Casimir inequalities for the spin-1 Heisenberg ladder with unequal diagonals

Each cell n ∈ ℤ has spins aₙ and bₙ of length 1 (ħ = 1), and

H = Σₙ [4 (aₙ·aₙ₊₁ + bₙ·bₙ₊₁) + 3 aₙ·bₙ + 6 aₙ·bₙ₊₁ + 2 bₙ·aₙ₊₁].

Bound the ground-state energy per cell, e, in exact rationals by adding angular momenta.

Bounds and percentage ranges are rounded outwards (lower ends down, upper ends up), but a fraction's decimal after ≈ is rounded to the nearest. The gap and percentages come from the printed bounds.

Averaged over n, let x = ⟨aₙ·aₙ₊₁ + bₙ·bₙ₊₁⟩/2, y = ⟨aₙ·bₙ⟩, z = ⟨aₙ·bₙ₊₁⟩ and u = ⟨bₙ·aₙ₊₁⟩, so that e = 8x + 3y + 6z + 2u. A block here is two groups of spins, with one coupling inside each and one between them. The pairs in a group of total length A add up to [A(A + 1) − Σs(s + 1)]/2, and groups of lengths A ≥ B have a scalar product in [−B(A + 1), AB]. A block's lowest level, averaged over its images under the lattice's symmetries, is a linear inequality on the means, and a linear program combines these.

Single bonds give x ≥ −2, y ≥ −2, z ≥ −2 and u ≥ −2, so e ≥ −16 − 6 − 12 − 4 = −38.

Blocks of three spins:
- With a₁ + b₁ of length 0, 1 or 2, 2 b₂·(a₁ + b₁) + a₁·b₁ is at least 0 − 2 = −2, −4 − 1 = −5 or −6 + 1 = −5, so 2x + y + 2z ≥ −5 (the last optimum had −10).
- With a₁ + b₁ of length 0, 1 or 2, 2 a₂·(a₁ + b₁) + a₁·b₁ is at least 0 − 2 = −2, −4 − 1 = −5 or −6 + 1 = −5, so 2x + y + 2u ≥ −5 (was −10).
- b₂·(a₁ + b₁) ≥ −1×(2 + 1), so x + z ≥ −3 (was −4).
Then e = 2(2x + y + 2z) + (2x + y + 2u) + 2(x + z) ≥ −10 − 5 − 6 = −21. An optimal point is x = −3/2, y = 1, z = −3/2, u = −3/2.

Blocks of four spins:
- With a₂ + b₂ of length 0, 1 or 2, 2 (a₁ + b₃)·(a₂ + b₂) + 3 a₂·b₂ is at least 0 − 6 = −6, −6 − 3 = −9 or −12 + 3 = −9, so 4x + 3y + 4z ≥ −9.
- With a₁ + b₂ and b₁ + a₂ of lengths (0, 0), (0, 1), (0, 2), (1, 0), (1, 1), (1, 2), (2, 0), (2, 1) or (2, 2), 2 (a₁ + b₂)·(b₁ + a₂) + 3 a₁·b₂ + b₁·a₂ is at least −8, −7, −5, −5, −8, −8, 1, −4 or −8, so 4x + 4y + 3z + u ≥ −8.
- b₂·(a₁ + b₁ + b₃) ≥ −1×(3 + 1), so 2x + z ≥ −4 (was −9/2).
- b₂·(a₁ + b₁ + a₃) ≥ −1×(3 + 1), so x + z + u ≥ −4 (was −9/2).
Then e = (5/13)(4x + 3y + 4z) + (6/13)(4x + 4y + 3z + u) + (20/13)(2x + z) + (20/13)(x + z + u) ≥ −45/13 − 48/13 − 80/13 − 80/13 = −253/13 ≈ −19.4615. An optimal point is x = −16/13, y = 9/13, z = −20/13, u = −16/13.

Blocks of five spins:
- With a₂ + b₂ of length 0, 1 or 2, (a₂ + b₂)·(a₁ + b₁ + b₃) + 2 a₂·b₂ is at least 0 − 4 = −4, −4 − 2 = −6 or −8 + 2 = −6, so 3x + 2y + 2z + u ≥ −6 (was −86/13).
Then e = (1/2)(4x + 3y + 4z) + (3/4)(3x + 2y + 2z + u) + (5/4)(2x + z) + (5/4)(x + z + u) ≥ −9/2 − 9/2 − 5 − 5 = −19. An optimal point is x = −1, y = 1, z = −2, u = −1. Such blocks of six gain nothing in x, y, z and u alone.

All two-group blocks of up to six among seven consecutive spins (ordered a₁, b₁, a₂, …), with 9 unknowns, stay at −19.

From above, take products of blocks in which two groups at full length are coupled to their least total spin. The projection theorem gives the moments, and a bond between blocks has their product. Periods of 1, 2, 3 and 4 cells were searched.
- Single spins, repeated every two cells: point a₁, b₁ up and a₂, b₂ down. Then x = −1, y = 1, z = −1 and u = −1, so e ≤ −13.
- Pairs: nothing lower was found.
- Up to four spins, repeated every four cells: couple a₁ + b₁ + b₃ (spin 3) with b₂ to total spin 2, pointing up, so that, for example, ⟨a₁·b₂⟩ = −4/3, ⟨aᶻ₁⟩ = 8/9 and ⟨bᶻ₂⟩ = −2/3; likewise a₂ + a₄ + b₄ with a₃, pointing down. Then x = (−4×64/81 − 4×4/3)/8 = −86/81, y = (2×1 + 2×16/27)/4 = 43/54, z = (−2×4/3 − 2×64/81)/4 = −86/81 and u = (−3×64/81 − 4/9)/4 = −19/27, so e ≤ −2249/162 ≈ −13.8827.

Numerically, locally translation-invariant density matrices on 7 spins certify e ≥ −17.405 (0.6 s for the best cluster tried), and a matrix-product state of bond dimension 32 certifies e ≤ −16.612 (2 s). The gap between the rational bounds −19 and −2249/162 is 5.12, about 31% of |e| ≈ 16.612. By the numerical bounds, the rational lower bound's own error is 31 to 47% of that gap.

The matrix-product state has x = −1.1276, y = 0.9369, z = −1.4480 and u = −0.8571 (uncertified). Its excess over −19, which includes its own error, is the sum of each inequality's slack times its multiplier:

inequality | slack | multiplier | product
4x + 3y + 4z ≥ −9 | 1.5083 | 1/2 | 0.7542
3x + 2y + 2z + u ≥ −6 | 0.7379 | 3/4 | 0.5534
2x + z ≥ −4 | 0.2968 | 5/4 | 0.3710
x + z + u ≥ −4 | 0.5673 | 5/4 | 0.7091

These products, from the rounded means, add up to 2.3877.

With coupling J on the u bonds, e = 8x + 3y + 6z + Ju. Other blocks then matter too:
- b₂·(a₁ + a₃) ≥ −1×(2 + 1), so z + u ≥ −3.
- With a₂ + b₂ of length 0, 1 or 2, 2 (a₂ + b₂)·(a₁ + b₁ + a₃ + b₃) + 5 a₂·b₂ is at least 0 − 10 = −10, −10 − 5 = −15 or −20 + 5 = −15, so 8x + 5y + 4z + 4u ≥ −15.

J | optimal x, y, z, u | e ≥
0 to 6 | −1, 1, −2, −1 | −17 − J
6 to 24 | −1, 1, −1, −2 | −11 − 2J